Eight s and d bosons between the O(6) and SU(3) limits: the lowest L = 0 level

In the interacting boson model of a nucleus, eight bosons occupy one s and five d states. With n_d the number of d bosons, d̃_m = (−1)^m d_(−m) and T_k = [d† × d̃] coupled to rank k,
H = −Q·Q, Q = d†s + s†d̃ − 0.8 (√7/2) T₂,
in units of the quadrupole strength. Bound E, the lowest energy with angular momentum L = 0.

After allowing for any numerical error, bounds are rounded outwards (lower ones down, upper ones up), and gaps come from the printed numbers. In the pair matrices, diagonal elements are rounded down, and the others away from zero.

Q = 0.2 Q′ + 0.8 Q″ mixes generators of O(6) and SU(3), so Q·Q = 0.2 Q′·Q′ + 0.8 Q″·Q″ − 0.28 T₂·T₂. In the labels σ of O(6) and τ of O(5), Q′·Q′ = σ(σ + 4) − τ(τ + 3), while Q″·Q″ = C/2 − 3L(L + 1)/8 with the SU(3) Casimir C = λ² + μ² + λμ + 3λ + 3μ, and T₂·T₂ = [4n_d(n_d + 5) − 4τ(τ + 3) + L(L + 1)]/14. So at L = 0, H = f − 0.2 σ(σ + 4) − 0.4 C, with f = 0.4 n_d + 0.08 n_d² + 0.12 τ(τ + 3), and E is at least the sum of the parts' minima. This L allows τ = 0, 3, 6 with n_d = τ, τ + 2, …, and f is least at n_d = 0, τ = 0. With σ ≤ 8 and C ≤ 16·19 (at λ = 16, μ = 0), E ≥ 0 − 19.2 − 121.6 ≥ −140.80. The first two parts both conserve τ, and together are tridiagonal in n_d, since σ(σ + 4) = 8·12 − P†P with P = d̃·d̃ − s². At τ = 0 the diagonal is (−8, −10.08, −8.32, −2.72, 6.72) and the off-diagonal −0.2·(√560, √840, √648, √176), with no eigenvalue below −17.24. Next, τ = 3 has none below −14.15 and τ = 6 none below −7.32. So E ≥ −17.24 − 121.6 ≥ −138.84.

H is also a sum over 28 pairs, once one-body terms are shared among 7 partners. On the pair states (s², d²) of spin 0, (sd, d²) of spin 2 and d² of spin 4, the pair Hamiltonian, rounded so that its lowest eigenvalues can only fall, is [−1.4286, −4.4722; −4.4722, −2.8458], [−3.0172, 2.9934; 2.9934, −0.1258] and −1.2458, with lowest eigenvalues ≥ −6.6652, −4.8958 and −1.2458. So E ≥ 28·(−6.6652) ≥ −186.63. Fixing ⟨L·L⟩ = 0 gives −135.99. That optimum is no state, since its unrounded moments give ⟨|d†s − s†d̃|²⟩ ≈ −64 and ⟨T₃·T₃⟩ ≈ −13.

Squares of one-body operators can't be negative, so they can be subtracted from H first, as can any multiple of L·L, which vanishes in this sector. The best choice, rounded, is O₁†·O₁ + 0.3664 L·L, with O₁ = −0.111 d†s + 0.161 s†d̃ + 0.023 (√7/2) T₂. The pair matrices become [−1.4462, −4.3923; −4.3923, 0.9134], [−3.3821, 2.9912; 2.9912, 1.4372] and −4.8133, with lowest eigenvalues ≥ −4.8144, −4.8136 and −4.8133. So E ≥ 28·(−4.8144) ≥ −134.81. Unrounded, the bound is −134.79. Reoptimized, it falls to −134.91 without the squares of rank 2, while any other one kind can be left out to these digits.

The lowest L = 0 states of the three symmetry limits, and diagonalization (105 states), give upper bounds. The relaxations' moments are uncertified.
source | bound on E | ⟨n_d⟩ | ⟨n_d²⟩ | ⟨Q·Q⟩
U(5) vibrator | ≤ −39.99 | 0 | 0 | 40.00
O(6) γ-soft rotor | ≤ −104.83 | 3.11 | 12.06 | 104.84
SU(3) rotor | ≤ −133.93 | 4.98 | 26.80 | 133.93
diagonalization | ≤ −134.55 | 4.62 | 23.52 | 134.56
with squares (30 ms) | ≥ −134.79 | 4.58 | 25.14 | 134.78
pairs and L·L (20 ms) | ≥ −135.99 | 4.38 | 35.04 | 135.99
So −134.79 ≤ E ≤ −134.55, with the lower bound from the unrounded squares, which aren't printed. Relative to the quadrupole energy 134.56, the gaps are 4.6% for the separate Casimirs, 3.2% for the tridiagonal bound, 1.1% for pairs with ⟨L·L⟩ fixed and 0.18% with squares.

Two lower bounds and the upper bound, for even L up to 8:
L | tridiagonal | with squares | E ≤
0 | −138.84 | −134.79 | −134.55
2 | −136.26 | −132.59 | −132.32
4 | −130.75 | −127.46 | −127.13
6 | −122.31 | −119.40 | −118.98
8 | −110.89 | −108.40 | −107.91
E(2) − E(0) lies between 1.96 and 2.47, and the ratio [E(4) − E(0)]/[E(2) − E(0)] between 2.96 and 3.79, which excludes a harmonic vibrator's 2.